A static Holstein distortion of the attractive Hubbard model on the tetramerized chain at n = 1/4

Spin-½ electrons move on an infinite one-dimensional lattice with sites A, B, C, D, E, F, G and L in each cell. Each cell's bonds, with the far end's cell offset in brackets, are of three types:
  α (in tetramers): A–B, C–D, E–F, G–L, with t = 1
  β (in tetramers): B–C, F–G, with t = 1
  γ (between tetramers): D–E, L–A(1), with t = 0.8
Each site has two bonds.

  H = −Σ_bonds t T_ij + Σ_sites U d_i,

with T_ij = Σ_σ (c†_iσ c_jσ + h.c.), n_i = n_i↑ + n_i↓ and d_i = n_i↑ n_i↓. Here U = −1. There are n = 1/4 electrons per site, or 2 per cell, and e is the ground-state energy per site. A static distortion adds u n_i to H on B and C, and subtracts it on F and G, at an elastic cost Ku² per site, with |u| ≤ 4. For which K does the minimum of Φ = e(u) + Ku² provably lie at u ≠ 0, and where?

Bounds on e, Φ and |u| are rounded outwards (lower ones down, upper ones up), and the limits on K down; a tiny safety margin can shift even round values. Gaps come from the printed numbers.

Lower bounds come from Anderson's argument. In a symmetry-averaged state equivalent terms have equal means, so one cell of H − μ Σ n_i has the same mean as any cluster operator h with the same total coefficient for each type of term. That mean is at least the lowest level of h over all particle numbers, or the sum of these if several clusters share h. The equivalent sites are A ~ D ~ E ~ L and B ~ C ~ F ~ G. At u ≠ 0 only the symmetries that keep the distortion count, so some types split. The coefficients are optimized on the sites B0 C0 D0 E0 (I) and E0 F0 G0 L0 (II), and then on A0 B0 C0 D0 E0 F0 G0, there with T_ij and S_i·S_j allowed on further pairs (S_i the spin at i), in 0.9 s a point. Sites are named by position, so B1 is site B of cell 1. Upper bounds are from matrix-product states of bond dimension up to 56. The gap between the two is given relative to the energy 0.3634 that the undistorted trial state gains over uncorrelated sites, filled at random so as to minimize just the on-site terms. At u = 0 these have energy −0.1250.

At u = 0, with sites numbered from 1 as listed, the coefficients on four sites, at μ = −2.05, round to
  h on I = −2.59 T_23 − 0.68 T_12 − 1.6 T_34 − 2.93 d_3 − 0.67 d_4 + 0.14 d_1 − 1.73 d_2 + 5.11 n_3 + 1.61 n_4 + 0.48 n_1 + 3.33 n_2.
  h on II = −1.41(T_12 + T_34)/2 − 1.32 T_23 − 0.4(d_1 + d_4)/2 − 2.41(d_2 + d_3)/2 + 1.48(n_1 + n_4)/2 + 4.39(n_2 + n_3)/2.
With 0, 1, 2, … electrons the lowest levels are about 0.000, 0.10, −0.005, 0.57, 1.16, 3.15, 4.72, 10.95, 15.87 on I; 0.000, 0.10, −0.011, 0.50, 0.91, 2.17, 3.26, 6.37, 8.93 on II. The proved minima give e ≥ [−0.0055 − 0.0109 − 2.05 × 2]/8 ≥ −0.5146. A separate certificate, not shown, has less rounded coefficients, and its own minima over all particle numbers give −0.5136.

At u = 2, the coefficients on four sites, at μ = −3.557, round to
  h on I = −2 T_23 − T_12 − 1.6 T_34 − 2 d_3 − 1.001 d_1 − 0.999 d_2 + 0.008 d_4 + 1.012 n_1 + 10.102 n_2 + 7.114 n_3 + 0.383 n_4.
  h on II = −2(T_12 + T_34)/2 − T_23 − 2.008(d_1 + d_4)/2 − 2(d_2 + d_3)/2 + 3.114(n_2 + n_3)/2 + 6.731(n_1 + n_4)/2.
The levels are about 0.000, −0.0005, −0.001, 0.80, 0.82, 7.19, 12.35, 23.17, 33.23 on I; 0.000, 0.24, −0.001, 1.57, 2.77, 6.24, 9.13, 12.64, 15.68 on II. The proved minima give e ≥ [−0.0009 − 0.0009 − 3.557 × 2]/8 ≥ −0.8895.

The table's other lower bounds, including all those on 7 sites, come from separate certificates that are not shown. Unless stated otherwise, what follows uses the better lower bound in each row.
u | lower bound, 4 sites | lower bound, 7 sites | upper bound | gap
0 | −0.5136 | −0.5011 | −0.4884 | 3.5%
0.25 | −0.5295 | −0.5268 | – | –
0.5 | −0.5681 | −0.5696 | −0.5643 | 1.0%
1 | −0.6669 | −0.6693 | −0.6656 | 0.36%
1.5 | −0.7758 | −0.7778 | −0.7751 | 0.19%
2 | −0.8895 | −0.8911 | −0.8890 | 0.14%
2.5 | −1.0061 | −1.0073 | −1.0057 | 0.11%
3 | −1.1245 | −1.1253 | −1.1242 | 0.083%
4 | −1.3648 | −1.3654 | – | –

The lattice distorts if some trial state has Φ below the lower bound at u = 0:
  u = 0.5: (−0.5011 + 0.5643)/0.5² proves it for K < 0.252
  u = 1: (−0.5011 + 0.6656)/1² proves it for K < 0.164
  u = 1.5: (−0.5011 + 0.7751)/1.5² proves it for K < 0.121
  u = 2: (−0.5011 + 0.8890)/2² proves it for K < 0.096
  u = 2.5: (−0.5011 + 1.0057)/2.5² proves it for K < 0.080
  u = 3: (−0.5011 + 1.1242)/3² proves it for K < 0.069
So u ≠ 0 for every K < 0.252. The bound from four sites would reach K < 0.202. If the trial energy at u = 0 were exact, the limit would be 0.303.

A symmetry reverses u, and e is concave in u since H is linear in it. So between grid points e lies above the chords of the lower bounds. At K = 0.2 the best trial state has Φ ≤ −0.5643 + 0.2 × 0.5² ≤ −0.5143.
range of u | slope of the chord | Φ is at least | verdict
0 to 0.25 | −0.1028 | −0.5143 | possible
0.25 to 0.5 | −0.1652 | −0.5197 | possible
0.5 to 1 | −0.1976 | −0.5181 | possible
1 to 1.5 | −0.2178 | −0.4669 | excluded
1.5 to 2 | −0.2274 | −0.3258 | excluded
2 to 2.5 | −0.2332 | −0.0895 | excluded
2.5 to 3 | −0.2368 | 0.2439 | excluded
3 to 4 | −0.2403 | 0.6755 | excluded
Solving for the crossings, and rounding outwards, leaves 0.25 ≤ |u| ≤ 0.64.

At K = 0.14, u = 0.5 gives Φ ≤ −0.5293, which leaves 0.4 ≤ |u| ≤ 0.97. At K = 0.4, u = 0 gives Φ ≤ −0.4884, which leaves |u| ≤ 0.4. At K = 1, u = 0 gives Φ ≤ −0.4884, which leaves |u| ≤ 0.18.